Zero-point energy of ClHgBr with the exact kinetic energy

In ClHgBr, let ρ₁ and ρ₂ be the vectors from the central Hg to Cl and Br, in units of 2.294 and 2.415 Å, and θ the angle between them. Put uᵢ = 1/|ρᵢ|, zᵢ = 1 − uᵢ and d = cos θ + 1. With the commonest isotopes and the centre of mass removed, in cm⁻¹,

H = −0.09161∇₁² − 0.03663∇₂² − (0.1259∇₁ + 0.1196∇₂)² + V₁ + V₂ + (0.09161u₁² + 0.03663u₂²)(139000d − 33000d²) + W,
V₁ = 302000z₁² − 410000z₁³ + 20000000z₁⁶,
V₂ = 304000z₂² − 537000z₂³ + 50000000z₂⁶,
W = 970z₁z₂.

The potential was fitted to B3LYP/def2-TZVPP gradients near equilibrium, except for the sixth powers, which were added to keep each Vᵢ above most of its quadratic term. The bend had its last coefficient reduced in size, to leave it one minimum. The rounded numbers define H. Bound the lowest of its levels E₀ ≤ E₁ ≤ … with zero angular momentum. All claims are about this model, not about experiment.

Bounds, including any figure marked "at least", are rounded outwards (lower ones down, upper ones up), and the coefficients of inequalities in the safe direction. Gaps and percentages come from the printed bounds.

Three steps lead to a solvable operator below H. The term with the sum of gradients is the central Hg atom's kinetic energy, which is nonnegative and is dropped. By Sturm's theorem V₁ ≥ 248000z₁² and V₂ ≥ 248000z₂². And completing squares, 970z₁z₂ ≥ −386z₁² − 610z₂².

At zero angular momentum ψ depends only on the lengths ρᵢ and on c = cos θ, and on ρ₁ρ₂ψ each −∇ᵢ² acts as −∂²/∂ρᵢ² + uᵢ²L², with L² = −∂_c(1 − c²)∂_c. What is left therefore separates, since both bonds see the same angular operator L² + 139000d − 33000d². Its lowest levels λ are at least 526.51, 1578.6 and 2628.25, as found in Legendre polynomials with the potential among high degrees replaced by its minimum.

Each bond is then a Kratzer problem k(−∂²/∂ρ² + λu²) + Dz², with levels D(1 − g/n²) for g = D/k and n = v + ½ + √(g + λ + ¼), v = 0, 1, …. For Hg–Cl, k = 0.09161 and D = 248000 − 386 = 247614, so g ≈ 2702910 and the lowest has n − √g ≈ 0.660194 and an energy of at least 198.74. For Hg–Br, k = 0.03663 and D = 248000 − 610 = 247390, so g ≈ 6753750 and the lowest has n − √g ≈ 0.601345 and an energy of at least 114.44. Adding the two bonds' energies at the same λ, for quanta (v₁, v₂, angular), gives E₀ ≥ 313.18 from (0, 0, 0), E₁ ≥ 447.91 from (0, 0, 1), E₂ ≥ 503.33 from (0, 1, 0) and E₃ ≥ 582.23 from (0, 0, 2) (400 ms).

That bound on E₀ is 71.1 under the best upper bound below, or 18% of E₀. In the best trial state below (uncertified), the central atom's kinetic energy accounts for 41.0 of it, the lowered stretching curves for 26.9 and the cross terms for 0.2; the other 3 is gained by relaxing the state.

Now take ρ₁^1677.3 exp(−1676ρ₁) ρ₂^2444.5 exp(−2443ρ₂) (1 − cos θ)^434 times a polynomial in ρ₁, ρ₂ and cos θ. All integrals are rational multiples of its norm (3.0 s). The Ritz energy ε is an upper bound, and with E₁ ≥ 447.91 and the variance σ², Temple's lower bound is ε − σ²/(447.91 − ε), provided that the denominator is positive.

degree | functions | ε | σ² | Temple's bound | gap/E₀
0 | 1 | 385.9 | 980.5 | 370.0 | 4.1%
2 | 10 | 384.32 | 50.37 | 383.51 | 0.21%
4 | 35 | 384.260 | 1.199 | 384.241 | 0.0049%
6 | 84 | 384.25917 | 0.01520 | 384.25892 | 6.5×10⁻⁵%
8 | 165 | 384.259160 | 0.0001229 | 384.259157 | 7.8×10⁻⁷%

So 384.259157 ≤ E₀ ≤ 384.259160 for ClHgBr. The harmonic frequencies of this H are 366.479, 239.549, 81.979 and 81.979, and half their sum, 384.993, is too high by at least 0.73. The best state has ⟨z₁⟩ = 0.00138, ⟨z₂⟩ = 0.00103 and ⟨d⟩ = 0.0023, uncertified.

Gaps and ratios use the printed bounds unless stated. Intermediate decimals and uncertified values are each rounded from full precision, but the half sum and the gain from relaxing use the printed ones. The final lower bound is the row of degree 8.